Whole electrons as constraints: thiazyl fluoride (FSN) as the N–S bond stretches, (4e, 4o)

The model geometry is Cs, with these bond lengths in Å: N–S 1.45; S–F 1.67. Angle: F–S–N 116°. From there N–S is set to r = 1.45, 2.5, 2.9 and 3.6 Å, the pieces moving rigidly. At each point H is the Coulomb Hamiltonian of 4 electrons in the 4 active orbitals of a ¹A′ CASSCF/cc-pVDZ solution, with 14 inner orbitals (12 a′, 2 a″) kept full. This finite model is defined by its integrals in double precision, and its lower bounds say nothing about the continuum.

The active orbitals are rotated to diagonalize their Löwdin population on one side of the bond, A (N), assigned to A if that exceeds ½, and made natural within each side. At 3.6 Å, A has orbitals 1 and 2 of these (Cs labels):
1 (a′): N 2p
2 (a″): N 2pπ
3 (a″): S 3pπ
4 (a′): S 3p

E(r) is H's lowest singlet eigenvalue, in millihartree (mEh) from −551.390 hartree, and the stretching energy is E(3.6 Å) − E(1.45 Å). Do the density-matrix lower bounds share out fractions of an electron, and what does it buy to forbid that?

Energy bounds are rounded outwards (lower ones down, upper ones up). The gaps and percentages that follow come from the printed numbers.

⟨H⟩ is linear in the one- and two-electron density matrices (the moments), so its minimum under conditions that every state obeys is a lower bound, here certified in interval arithmetic. The minimizing moments are called the optimum. With annihilators a, occupations n = a†a and their total N, ⟨B†B⟩ ≥ 0 for any linear combination B of monomials aa (D), a†a† (Q) or a†a (G). For aaa (T1) or a†aa (T2), the three-electron terms cancel in ⟨B†B + BB†⟩ ≥ 0. The moments are spin-invariant, and obey the sum rules ⟨X(N − 4)⟩ = ⟨XS_z⟩ = 0 for X = 1 or a†a.

A count K, meaning a sum of occupations with integer coefficients, has integer eigenvalues, so ⟨(K − j)(K − j − 1)⟩ ≥ 0 for every whole j. This cut is linear in the moments. It says that if ⟨K⟩ has the fractional part f, then K's variance is at least f(1 − f), where G only asks for 0.

Full CI gives a numerically exact trial state Ψ, and a stretching energy of 238.082 mEh. Each lower bound below is followed by its gap to the trial energy, as a share of that. N_A counts the active electrons on A, and is listed by its mean and variance (rounded and uncertified). A ! marks a variance that no state could have.
r | E ≤ | N_A in Ψ | E ≥ by DQG | its N_A | E ≥ by DQG+T1+T2 | its N_A
1.45 Å | 0.164 | 2.159, 0.490 | −2.89 (1.3%) | 2.159, 0.461 | −0.317 (0.20%) | 2.159, 0.484
2.5 Å | 203.69 | 1.093, 0.173 | 197.21 (2.7%) | 1.175, 0.152 | 201.09 (1.1%) | 1.152, 0.159
2.9 Å | 227.308 | 1.025, 0.063 | 222.90 (1.9%) | 1.114, 0.062 ! | 225.22 (0.88%) | 1.102, 0.059 !
3.6 Å | 238.246 | 1.002, 0.006 | 235.83 (1.0%) | 1.081, 0.008 ! | 236.21 (0.86%) | 1.079, 0.006 !
So at 3.6 Å, DQG and DQG+T1+T2 share the charge between the sides as no state or mixture of states could.

At 3.6 Å, Ψ has the leading weights |1021⟩ 0.718, |0112⟩ 0.276, |1111⟩ 0.0024, |0022⟩ 0.0024 (digits are occupations), and the mean occupations 0.72, 0.28, 1.72, 1.28. The DQG optimum has 0.56, 0.52, 1.48, 1.44. A search over coefficients 0 and ±1 now adds, one at a time, cuts that are violated by over 0.001 (n with no arrow counts both spins). Each line describes the optimum under the cuts above it, only the first few are shown, and a sum marked ≈ was taken before rounding.

From DQG, where E ≥ 235.83:
K = N_A = n₁ + n₂ has the mean 0.561 + 0.520 ≈ 1.081 and, from its terms' variances and covariances, the variance 0.246 + 0.250 + 2(−0.244) ≈ 0.008, below 0.081×0.919 = 0.074 (in Ψ, 1.002 and 0.006). Imposing ⟨(K − 1)(K − 2)⟩ ≥ 0 gives E ≥ 237.716, with 78% of the gap closed.

From DQG+T1+T2, where E ≥ 236.21:
K = N_A = n₁ + n₂ has the mean 1.079 and the variance 0.006, below 0.079×0.921 = 0.073 (in Ψ, 1.002 and 0.006). Imposing ⟨(K − 1)(K − 2)⟩ ≥ 0 gives E ≥ 237.960, with 86% of the gap closed.

The lower bounds after a few rounds of such cuts, with the share of each gap that the cut for N_A alone closes, and that all of them close (– if the search found none violated by over 0.001 at the start, or there was no gap):
r | DQG and cuts | N_A alone | all cuts | DQG+T1+T2 and cuts | N_A alone | all cuts
1.45 Å | −2.86 (1.3%) | – | 1.0% | −0.317 (0.20%) | – | –
2.5 Å | 197.21 (2.7%) | – | – | 201.09 (1.1%) | – | –
2.9 Å | 223.52 (1.6%) | 14% (E ≥ 223.52) | 14% | 225.583 (0.72%) | 17% (E ≥ 225.583) | 17%
3.6 Å | 237.716 (0.22%) | 78% (E ≥ 237.716) | 78% | 237.960 (0.12%) | 86% (E ≥ 237.960) | 86%

At 3.6 Å, DQG with cuts (0.1 s, the whole search included) is tighter than DQG+T1+T2 without (0.1 s). In this orbital space the stretching energy is at least 235.83 − 0.164 = 235.666 mEh by DQG, and at least 237.960 − 0.164 = 237.796 by DQG+T1+T2 and cuts.